Shooting with a truncated series for a quartic-plus-sextic potential on the half-line

(a) A particle on the half-line x > 0, with ψ(0) = 0, has H = −d²/dx² + V with V = x⁶ − x⁴ (ħ²/2m = 1). E₀ is its lowest energy. Enclose E₀ with a few terms of a Taylor series.
(b) As in (a), with V = 2x⁶ − x⁴.
(c) As in (a), with V = 4x⁶ − x⁴.

Bounds are rounded outwards (lower ones down, upper ones up). Gaps and percentages come from the rounded numbers as printed.

(a) Writing ψ = xf(x) makes f a radial function in 3 dimensions, with ∇²f = f″ + 2f′/x and weight x².

Solve (H − E)Pφ = 0 by a series P = Σcₙxⁿ with c₀ = 1, and cut it off, leaving (H − E)Pφ = Rφ. If P > 0 and R ≥ 0, Barta's inequality gives E₀ ≥ E. If R ≤ 0 up to a first zero of P, then Pφ cut off there is a trial state, and E₀ ≤ E.

With E = 5/2 and φ = e^(−5x²/4), n(n + 1)cₙ = (5n − 5)cₙ₋₂ − (25/4)cₙ₋₄ − cₙ₋₆ + cₙ₋₈. So c₂ = 5/6 and c₄ = (25/2 − 25/4)/20 = 5/16. Stopping there,
  P = 5x⁴/16 + 5x²/6 + 1 > 0
  R = 5x¹⁰/16 + 25x⁸/48 − 343x⁶/192 + 77x⁴/48 = x⁴(x² − 1)²(5x²/16 + 55/48) + 37x⁶/192 + 11x⁴/24 ≥ 0
so E₀ ≥ 5/2 = 2.5.

With E = 3 and φ = e^(−x²/2), n(n + 1)cₙ = (2n − 4)cₙ₋₂ − cₙ₋₄ − cₙ₋₆ + cₙ₋₈. So c₂ = 0/6 = 0, c₄ = (−1)/20 = −1/20, c₆ = (−2/5 − 1)/42 = −1/30 and c₈ = (−2/5 + 1/20 + 1)/72 = 13/1440. Stopping there,
  P = 13x⁸/1440 − x⁶/30 − x⁴/20 + 1 = x²(x² − 4)²(13x²/1440 + 7/180) + (7/60)(x² − 8/3)² + 23/135 > 0
  R = 13x¹⁴/1440 − 61x¹²/1440 − 37x¹⁰/1440 + 41x⁸/180 = (13/1440)x¹⁰(x² − 7/2)² + (1/48)x⁸(x² − 157/48)² + 2707x⁸/552960 ≥ 0
so E₀ ≥ 3.

With E = 4 and φ = e^(−x²), n(n + 1)cₙ = (4n − 6)cₙ₋₂ − 4cₙ₋₄ − cₙ₋₆ + cₙ₋₈. So c₂ = 2/6 = 1/3, c₄ = (10/3 − 4)/20 = −1/30 and c₆ = (−3/5 − 4/3 − 1)/42 = −22/315. Stopping there,
  P(2) = 1 + 4/3 − 8/15 − 1408/315 < 0
  −R = 22x¹²/315 − 23x¹⁰/630 − 407x⁸/630 + 64x⁶/63 = x⁶(x² − 2)²(22x²/315 + 17/70) + 29x⁸/630 + 2x⁶/45 ≥ 0 up to x = 2
so E₀ ≤ 4.

So 3.00 ≤ E₀ ≤ 4.00, a gap of 28% of the zero-point energy (3.59). Numerically (uncertified) E₀ ≈ 3.442. On the same scale the lower bounds 2.50 and 3.00 miss it by 26% and 12%, and the upper by 16%.

(b) With E = 3 and φ = e^(−3x²/2), n(n + 1)cₙ = (6n − 6)cₙ₋₂ − 9cₙ₋₄ − cₙ₋₆ + 2cₙ₋₈. So c₂ = 6/6 = 1 and c₄ = (18 − 9)/20 = 9/20. Stopping there,
  P = 9x⁴/20 + x² + 1 > 0
  R = 9x¹⁰/10 + 31x⁸/20 − 61x⁶/20 + 7x⁴/2 = x⁴(x² − 1)²(9x²/10 + 67/20) + 11x⁶/4 + 3x⁴/20 ≥ 0
so E₀ ≥ 3.

With E = 5 and φ = e^(−5x²/4), n(n + 1)cₙ = (5n − 15/2)cₙ₋₂ − (25/4)cₙ₋₄ − cₙ₋₆ + 2cₙ₋₈. So c₂ = (5/2)/6 = 5/12, c₄ = (125/24 − 25/4)/20 = −5/96 and c₆ = (−75/64 − 125/48 − 1)/42 = −131/1152. Stopping there,
  P(2) = 1 + 5/3 − 5/6 − 131/18 < 0
  −R = 131x¹²/576 − 11x¹⁰/1152 − 7355x⁸/4608 + 4117x⁶/2304 = (131/576)x⁸(x² − 3/2)² + (775/1152)x⁶(x² − 8/5)² + 23x⁸/512 + 149x⁶/2304 ≥ 0 up to x = 2
so E₀ ≤ 5.

So 3.00 ≤ E₀ ≤ 5.00, a gap of 43% of the zero-point energy (4.60). Numerically (uncertified) E₀ ≈ 4.564. On the same scale the lower bound misses it by 34%, and the upper by 9.5%.

(c) With E = 4 and φ = e^(−7x²/4), n(n + 1)cₙ = (7n − 15/2)cₙ₋₂ − (49/4)cₙ₋₄ − cₙ₋₆ + 4cₙ₋₈. So c₂ = (13/2)/6 = 13/12 and c₄ = (533/24 − 49/4)/20 = 239/480. Stopping there,
  P = 239x⁴/480 + 13x²/12 + 1 > 0
  R = 239x¹⁰/120 + 1841x⁸/480 − 2037x⁶/640 + 2791x⁴/960 = x⁴(x² − 2/3)²(239x²/120 + 9347/1440) + 26419x⁶/5760 + 581x⁴/25920 ≥ 0
so E₀ ≥ 4.

With E = 19/3 and φ = e^(−3x²/2), n(n + 1)cₙ = (6n − 28/3)cₙ₋₂ − 9cₙ₋₄ − cₙ₋₆ + 4cₙ₋₈. So c₂ = (8/3)/6 = 4/9, c₄ = (176/27 − 9)/20 = −67/540 and c₆ = (−268/81 − 4 − 1)/42 = −673/3402. Stopping there,
  P(2) = 1 + 16/9 − 268/135 − 21536/1701 < 0
  −R = 1346x¹²/1701 + 5077x¹⁰/17010 − 13919x⁸/3780 + 303833x⁶/102060 = (1346/1701)x⁸(x² − 1)² + (4571/2430)x⁶(x² − 5/4)² + 433x⁸/1890 + 30889x⁶/816480 ≥ 0 up to x = 2
so E₀ ≤ 19/3 < 6.34.

So 4.00 ≤ E₀ ≤ 6.34, a gap of 41% of the zero-point energy (5.74). Numerically (uncertified) E₀ ≈ 5.728. On the same scale the lower bound misses it by 30%, and the upper by 11%.